Second-order bounds on the dipole moment μ_x of γ-butyrolactone

γ-Butyrolactone, C₄H₆O₂, has the SMILES O=C1CCCO1, whose order numbers its heavy atoms. The conformer taken has these (x, y, z) in Å: O1 (0.06, −0.07, 2.64), C2 (0, 0.06, 1.45), C3 (−0.12, −1.03, 0.38), C4 (0.28, −0.31, −0.91), C5 (−0.11, 1.14, −0.59), O6 (0.03, 1.28, 0.83), H on C3 (0.49, −1.89, 0.64), H on C3 (−1.17, −1.36, 0.36), H on C4 (−0.22, −0.69, −1.81), H on C4 (1.36, −0.38, −1.06), H on C5 (0.54, 1.89, −1.06), H on C5 (−1.15, 1.36, −0.86). Ĥ is the Coulomb Hamiltonian of 34 electrons (12 more are frozen) in 18 orbitals: 7a² 8a² 9a² 10a² 11a² 12a² 13a² 14a² 15a² 16a² 17a² 18a² 19a² 20a² 21a² 22a² 23a² of Hartree–Fock (RHF) in cc-pVDZ, and the lowest of the 13 virtual combinations closest to the STO-3G space. Its rounded integrals define a finite-basis problem, not the continuum one. Energies are in Eh, with totals counted from E(RHF) = −304.725 Eh. The Fock levels are 7a −1.456 (47% on O6), 8a −1.366 (48% on O1), 9a −1.092 (30% on C4), 10a −0.989 (27% on C5), 11a −0.854 (29% on H), 12a −0.775 (29% on O6), 13a −0.708 (23% on H), 14a −0.692 (29% on O1), 15a −0.645 (35% on O1), 16a −0.608 (36% on H), 17a −0.592 (23% on O1), 18a −0.577 (27% on O1), 19a −0.538 (37% on O6), 20a −0.514 (30% on C4), 21a −0.498 (40% on H), 22a −0.449 (43% on O6), 23a −0.431 (62% on O1) and 24a 0.261 (59% on C2). Percentages are uncertified weights of orbitals on atoms (all H together) and, below, of vectors in excitations i → a of the RHF determinant (only the largest are listed).

ψ is the lowest of 171 ¹A states (in C₁), and A is the dipole moment μ_x, Σqx over all charges q, about the centre of nuclear charge (in D). Operators are projected on these states. Enclose ⟨A⟩ in ψ with a width quadratic in the error of the trial states φ: the normalized Møller–Plesset wavefunctions through a given order. A sharp floor under the second level may be used. Bounds are rounded outwards. Widths are taken from the printed bounds; other table entries, intermediate steps and diagnostics use unrounded values.

As exceptions, shares of the width and ratios quoted in the text come from the printed numbers. The bound s on the sine of φ's angle to ψ is rounded up.

The one-electron matrix of A has the rounded eigenvalues −4.84, −1.9, −1.77, −1.7, −1.6, −1.37, −0.39, −0.27, −0.17, −0.06, 0.05, 0.15, 0.75, 1.42, 1.61, 1.9, 4.09, 4.23, and the frozen electrons add −0.25. Filling the unrounded ones from either end with 17 pairs gives A₋ = −8.5 ≤ A ≤ A₊ = 9.8. The second ¹A level (84% 23a → 24a), rounded down, is β = 0.243. A verified Cholesky factorization of Ĥ − β plus a rank-one term proves that only ψ lies below it (this step needs the whole matrix, and is not timed below). Let E and a be the means in φ, r = (Ĥ − E)φ, σ = ‖r‖ and f = (A − a)φ. By Temple and Eckart, the sine of φ's angle to ψ is at most s = σ/√(σ² + (β − E)²).

For x ⊥ φ, subtracting [Ĥ, |x⟩⟨φ| − |φ⟩⟨x|] from A leaves ⟨A⟩ unchanged since ψ is an eigenstate (the hypervirial theorem). In φ, the mean becomes a′ = a − 2⟨r, x⟩ and the spread ρ = ‖f − Kx‖, where K is Ĥ − E projected off φ. Splitting ψ along and across φ then puts ⟨A⟩ between a′ ∓ 2sρ + s²(A∓ − a′ ∓ 2σ‖x‖), and solving Kx ≈ f removes the term linear in s.

Order 3 has E = −0.0230 and σ = 0.009443, so s = 0.009443/√(0.009443² + 0.2660²) ≈ 0.0355. It has a = −0.2950, ‖f‖ = 2.281 and ⟨r, f⟩ = −0.00163. On f, K has mean 0.69475 and root mean square 0.71500, so the best multiple is x = (0.69475/0.71500²) f = 1.36 f, with ρ = 2.281×√(1 − (0.69475/0.71500)²) ≈ 0.539. With x minimizing ρ among m vectors f, Kf, …:
m | ms | ρ | ‖x‖ | a′ | 2sρ | lower | upper
0 | – | 2.28 | 0 | −0.2950 | 0.162 | −0.47 | −0.12
1 | 0.3 | 0.539 | 3.10 | −0.2906 | 0.0382 | −0.340 | −0.239
2 | 1 | 0.257 | 3.37 | −0.2893 | 0.0183 | −0.318 | −0.258
4 | 3 | 0.0780 | 3.52 | −0.2880 | 0.00553 | −0.304 | −0.269
8 | 4 | 0.00779 | 3.57 | −0.2878 | 0.000553 | −0.299 | −0.274
16 | 5 | 1.58×10⁻⁵ | 3.57 | −0.2879 | 1.12×10⁻⁶ | −0.299 | −0.275

At m = 8 the bounds are −0.2878 − 0.000553 − 0.00126×(8.21 + 0.067) and −0.2878 + 0.000553 + 0.00126×(10.09 + 0.067). The two terms in ρ are then 4.4% of the width, against 93% at m = 0. The last x is 44% 12a → 24a, 12% 15a → 24a and 11% 23a → 24a, and its largest contributions to a′ − a are 0.0037 (21a → 24a), 0.0013 (22a → 24a) and 0.0012 (18a 22a → 24a²).

Diagonalization gives −0.28784, from which these errors are counted. Each row uses the first m within 15% of its best width, and the last column divides its width by 0.0342, the distance from RHF's −0.3220 to the uncertified true −0.2878 (A₋ or A₊ marks a bound no better than that):
φ | dimension | σ | s | error of a | of the last a′ | width at m = 0 | m used | lower | upper | relative width
RHF | 1 | 0.162 | 0.555 | −0.034 | −0.0075 | 12 | 2 | −3.6 | 3.5 | 210
order 1 | 171 | 0.0514 | 0.192 | −0.029 | −0.00072 | 2.5 | 4 | −0.64 | 0.13 | 23
order 2 | 171 | 0.0215 | 0.0807 | −0.016 | −0.00011 | 0.87 | 8 | −0.35 | −0.22 | 3.8
order 3 | 171 | 0.00944 | 0.0355 | −0.0072 | −2.1×10⁻⁵ | 0.35 | 8 | −0.299 | −0.274 | 0.73
order 4 | 171 | 0.00414 | 0.0156 | −0.0031 | −4.2×10⁻⁶ | 0.16 | 8 | −0.2901 | −0.2851 | 0.15
order 6 | 171 | 0.000729 | 0.00274 | −0.00046 | −1.5×10⁻⁷ | 0.026 | 16 | −0.28791 | −0.28776 | 0.0044

From order 1 to order 6, s falls 70-fold, the plain width 96-fold and the corrected one 5100-fold. The RHF value, −0.322027, is first excluded by order 3, and order 6 proves that correlation in this space raises ⟨A⟩ by 0.03411 to 0.03427 D. ⟨A⟩ is negative, as order 2 is the first to prove. Of the uncertified shift, 0.0342, changes of occupation (chiefly 17a −0.008, 18a −0.004, 21a −0.009, 22a −0.019 and 24a +0.045) supply 0.0076. The other 0.0266 is off-diagonal, A_pq times the density matrix, with its largest terms from 21a–24a (2×0.340×0.0276 ≈ 0.019), 17a–21a (2×0.809×(−0.00848) ≈ −0.014) and 13a–21a (2×1.67×0.00337 ≈ 0.011).

Changing O1–C2 from 1.20 Å (moving its two sides rigidly), with new orbitals, order 6 gives:
O1–C2 | RHF | range | s | m | ρ | a′ | lower | upper
1.00 Å | −0.242 | [−8.3, 10.1] | 0.00081 | 16 | 1.9×10⁻⁶ | −0.224728 | −0.224734 | −0.224721
1.40 Å | −0.394 | [−8.5, 9.6] | 0.0070 | 16 | 7.2×10⁻⁵ | −0.33961 | −0.34001 | −0.33912
1.60 Å | −0.449 | [−8.5, 9.6] | 0.0057 | 16 | 0.00015 | −0.40657 | −0.40684 | −0.40625
1.90 Å | −0.452 | [−8.4, 9.7] | 0.0024 | 16 | 8.3×10⁻⁵ | −0.44116 | −0.44121 | −0.44110

So ⟨A⟩ falls at each step from 1.00 Å to 1.90 Å.